Klein–Gordon levels of a pion bound to a uniformly charged Er nucleus, from both sides

In the continuum in three dimensions (ħ = c = 1, unit mass), (E − V)²ψ = (1 − ∇²)ψ with V = −0.496(3 − r²/22.09)/9.4 for r < 4.7 and −0.496/r beyond. This models a fixed nucleus with Z = 68, with rounded parameters and no other forces, and mc² is taken as 139.6 MeV. Bound the lowest positive E for ℓ = 0, ℓ = 1 and ℓ = 2. Errors are relative to the binding energy 1 − E.

Bounds are rounded outwards (lower ones down, upper ones up). Errors come from the printed numbers.

In each sector, and for any φ(r), completing a square gives 1 − ∇² ≥ M = 1 + φ′ + (2ℓ + 2)φ/r − φ². A solution needs (E − V)² ≥ M somewhere, and V ≤ 0, so E ≥ inf L with L = V + √M. From above, a trial energy E < 1 is at or above the level once ⟨(E − V)²⟩ ≥ 1 + ⟨p²⟩ in some state, so any reduced radial function u gives E ≤ ⟨V⟩ + √(1 + ⟨p²⟩ − ⟨V²⟩ + ⟨V⟩²). From a simple start, and with coefficients from convex optimization, each step adds the term that does best and can be rounded and proved in interval arithmetic, with near ties going to the shorter formula. A few of the others, picked by rank, are compared with it, using unrounded and uncertified optima. The tables give L at a few radii, the lower bound's error, and the time to round and prove it. Errors are measured from the middle of a validated node count's interval.

Take ℓ = 0. As V ≥ −0.496/r, N = ½ + √(0.25 − 0.246016) ≈ 0.563119 gives E ≥ N/√(N² + 0.246016) ≥ 0.750 (268%).
1. With φ = 0.3, M = 0.6/r + 0.91 and L ≥ 0.9094, tightest at r ≈ 3.9.
2. Adding r/(100 + r²) removes 88% of the error. That gain would be 93% as large with r e^(−0.1r) and 28% with r/(10 + r). The constant drops out. With φ = 6.53r/(100 + r²), M = 1 + 19.59/(100 + r²) − 55.7009r²/(100 + r²)² and L ≥ 0.9294, tightest at r ≈ 3.5 and 10.
A node count gives 0.9320432 < E < 0.9320433.
step | L(1) | L(2.7) | L(4.9) | L(8) | L(10) | error | time
1 | 1.0729 | 0.9232 | 0.9149 | 0.9305 | 0.9353 | 33% | 20 ms
2 | 0.9343 | 0.9302 | 0.9337 | 0.9314 | 0.9295 | 3.9% | 40 ms
u = r e^(−0.25r) has ⟨p²⟩ = 1/16 = 0.0625, ⟨V⟩ ≈ −0.09537 and ⟨V²⟩ ≈ 0.01047, so the root is about 1.03011 and E ≤ 0.9348 (4.1%). u = r e^(−0.369√(r² + 25)) has ⟨p²⟩ ≈ 0.0661575, ⟨V⟩ ≈ −0.0999466 and ⟨V²⟩ ≈ 0.0110964, so the root is about 1.0320128 and E ≤ 0.932067 (0.035%). The Schrödinger level, near 0.93310 with its rest mass, is too high by about 1.6%.

Take ℓ = 1. As V ≥ −0.496/r, N = ½ + √(2.25 − 0.246016) ≈ 1.91562 gives E ≥ N/√(N² + 0.246016) ≥ 0.9680 (6.3%).
1. With φ = 0.253, M = 1.012/r + 0.935991 and L ≥ 0.9674, tightest at r ≈ 4.6 and ∞.
2. Adding r e^(−r) removes 75% of the error. That gain would be 45% as large with e^(−0.1r). With φ = 0.244 − 0.47r e^(−r), M = 0.976/r + 0.940464 − 2.35e^(−r) + 0.69936r e^(−r) − 0.2209r²e^(−2r) and L ≥ 0.96927, tightest at r ≈ 8.4.
3. Adding r/(400 + r²) removes 32% of the error. That gain would be 99% as large with r e^(−0.05r). With φ = 0.2384 − 0.46r e^(−r) + 0.31r/(400 + r²), M = 0.9536/r + 0.94316544 + 1.55/(400 + r²) − 0.147808r/(400 + r²) − 2.3e^(−r) + 0.679328r e^(−r) − 0.7161r²/(400 + r²)² + 0.2852r²e^(−r)/(400 + r²) − 0.2116r²e^(−2r) and L ≥ 0.96947, tightest at r ≈ 4.6, 8.8 and 23.
A node count gives 0.9698976 < E < 0.9698977.
step | L(3) | L(5.9) | L(9.7) | L(15) | L(20) | error | time
1 | 0.9916 | 0.9683 | 0.9688 | 0.9687 | 0.9685 | 8.3% | 20 ms
2 | 0.98049 | 0.96983 | 0.96933 | 0.96970 | 0.96982 | 2.1% | 90 ms
3 | 0.97955 | 0.96993 | 0.96950 | 0.96956 | 0.96950 | 1.4% | 0.1 s
u = r² e^(−0.23r) has ⟨p²⟩ = 0.0529, ⟨V⟩ ≈ −0.055685 and ⟨V²⟩ ≈ 0.003819, so the root is about 1.025759 and E ≤ 0.97008 (0.61%). u = r^2.26 e^(−0.265r) has ⟨p²⟩ ≈ 0.0552605, ⟨V⟩ ≈ −0.0570145 and ⟨V²⟩ ≈ 0.0039249, so the root is about 1.0269305 and E ≤ 0.969916 (0.061%).

Take ℓ = 2. As V ≥ −0.496/r, N = ½ + √(6.25 − 0.246016) ≈ 2.95030 gives E ≥ N/√(N² + 0.246016) ≥ 0.986160 (0.089%).
1. With φ = 0.172, M = 1.032/r + 0.970416 and L ≥ 0.985, tightest at r = ∞.
2. Adding r/(1 + r²) removes 99% of the error. That gain would be 99.5% as large with 1/(1 + r). With φ = 0.16575 + 0.051r/(1 + r²), M = 0.9945/r + 0.9725269375 + 0.357/(1 + r²) − 0.0169065r/(1 + r²) − 0.104601r²/(1 + r²)² and L ≥ 0.986159, tightest at r ≈ 20.
A node count gives 0.986172350 < E < 0.986172351.
step | L(7) | L(13) | L(20) | L(29) | L(40) | error | time
1 | 0.9864 | 0.9864 | 0.9861 | 0.9859 | 0.9857 | 8.5% | 20 ms
2 | 0.986177 | 0.986162 | 0.986159 | 0.986160 | 0.986161 | 0.097% | 90 ms
u = r³ e^(−0.17r) has ⟨p²⟩ = 0.0289, ⟨V⟩ ≈ −0.02809584 and ⟨V²⟩ ≈ 0.00094459, so the root is about 1.01427057 and E ≤ 0.9861748 (0.018%). u = r^2.96 e^(−0.166r) has ⟨p²⟩ ≈ 0.028306812, ⟨V⟩ ≈ −0.027805279 and ⟨V²⟩ ≈ 0.000927565, so the root is about 1.013978491 and E ≤ 0.98617322 (0.0063%).

Without the node counts, the best bounds above put the steps from one of these levels to the next between 5.22 and 5.66 MeV, and between 2.267 and 2.332 MeV.